Bazley's bounds for two electrons on a ring

Two spin-polarized electrons on a ring have H = ½(p₁² + p₂²) + V, with V = 3/r along the chord r, for unit radius. For a radius of 3 bohr the energy is E/9 hartree. E is the second level with total angular momentum 1.

Bounds are rounded outwards (lower ones down, upper ones up). Gaps and other percentages come from the printed numbers.

Write the state as f(r) times the free state with momenta 0 and 1. On f, H = 1/2 + K + V, and means ⟨…⟩ have the weight r²/(4 − r²)^(1/2) on [0, 2]. Here Krᵏ = ¼k(k + 2) rᵏ − k(k + 1) rᵏ⁻², so Kr² = −6 + 2r² and Kr⁴ = −20r² + 6r⁴. ⟨Krᵏ⟩ = 0 and ⟨r⟩ = μ = (16/3)/π ≈ 1.697653 give ⟨r⁻¹⟩ = (3/8)μ, ⟨r²⟩ = 3, ⟨r³⟩ = (16/5)μ, ⟨r⁴⟩ = 10, ⟨r⁵⟩ = (384/35)μ, ⟨r⁶⟩ = 35, ⟨r⁷⟩ = (4096/105)μ, ⟨r⁸⟩ = 126 and ⟨r⁹⟩ = (32768/231)μ.

K has eigenfunctions f₀ = 1, f₁ = 1 − (1/3)r² and f₂ = 1 − r² + (1/5)r⁴, at 0, 2 and 6, and ⟨f₁²⟩ = ⟨1 − (2/3)r² + (1/9)r⁴⟩ = 1 − 2 + 10/9 = 1/9 and ⟨f₂²⟩ = ⟨1 − 2r² + (7/5)r⁴ − (2/5)r⁶ + (1/25)r⁸⟩ = 1 − 6 + 14 − 14 + 126/25 = 1/25. If P projects on the first n, Schwarz's inequality gives Bazley's V ≥ P(PV⁻¹P)⁻¹P. K plus this smaller operator is an n × n matrix with all other levels untouched, so its levels are lower bounds. V⁻¹ = r/3 needs
⟨f₀|r|f₀⟩ = ⟨r⟩ = μ
⟨f₀|r|f₁⟩ = ⟨r − (1/3)r³⟩ = μ − (16/15)μ = −(1/15)μ
⟨f₁|r|f₁⟩ = ⟨r − (2/3)r³ + (1/9)r⁵⟩ = μ − (32/15)μ + (128/105)μ = (3/35)μ
⟨f₀|r|f₂⟩ = ⟨r − r³ + (1/5)r⁵⟩ = μ − (16/5)μ + (384/175)μ = −(1/175)μ
⟨f₁|r|f₂⟩ = ⟨r − (4/3)r³ + (8/15)r⁵ − (1/15)r⁷⟩ = μ − (64/15)μ + (1024/175)μ − (4096/1575)μ = −(1/63)μ
⟨f₂|r|f₂⟩ = ⟨r − 2r³ + (7/5)r⁵ − (2/5)r⁷ + (1/25)r⁹⟩ = μ − (32/5)μ + (384/25)μ − (8192/525)μ + (32768/5775)μ = (1/33)μ.
Normalized, V⁻¹ ≈ [[0.5659, −0.1132, −0.01617], [−0.1132, 0.4365, −0.1347], [−0.01617, −0.1347, 0.4287]], which is inverted before rounding.
For n = 2, inverting and adding K gives [[1.864, 0.483], [0.483, 4.416]], with second eigenvalue 3.14 + √(1.276² + 0.483²) ≈ 4.504 < 6, so E − 1/2 ≥ 4.504.
For n = 3, inverting and adding K gives [[1.8875, 0.5663, 0.2492], [0.5663, 4.7067, 0.8720], [0.2492, 0.8720, 8.6161]], with second eigenvalue 4.612 < 12, so E − 1/2 ≥ 4.612.

From above, ⟨1/r − (1/3)r⟩ = (3/8)μ − (1/3)μ = (1/24)μ and ⟨1/r − (2/3)r + (1/9)r³⟩ = (3/8)μ − (2/3)μ + (16/45)μ = (23/360)μ give the Ritz matrix [[1.910, 0.637], [0.637, 4.928]], with second eigenvalue 3.419 + √(1.509² + 0.637²) ≈ 5.057. Here are the bounds on E − 1/2, with gaps relative to V's shift of this level, about 2.65.
n | lower | upper | gap
2 | 4.504 | 5.058 | 21%
3 | 4.612 | 4.678 | 2.5%
4 | 4.633 | 4.662 | 1.1%
8 | 4.6494 | 4.6545 | 0.19%
16 | 4.6527 | 4.6539 | 0.045%
32 | 4.65351 | 4.65377 | 0.0098%
The last step divides the gap by 0.045/0.0098 ≈ 4.6 ≈ 2^2.2, and 94% of the rest is the lower bound's, measured from the middle of the final enclosure. Even functions miss the cusp f′(0)/f(0) = 3/2. Inner projections and Rayleigh–Ritz on 6 powers of r, odd ones included (20 ms), give 4.6537554993 ≤ E − 1/2 ≤ 4.6537555036. Altogether 5.1537554993 ≤ E ≤ 5.1537555036.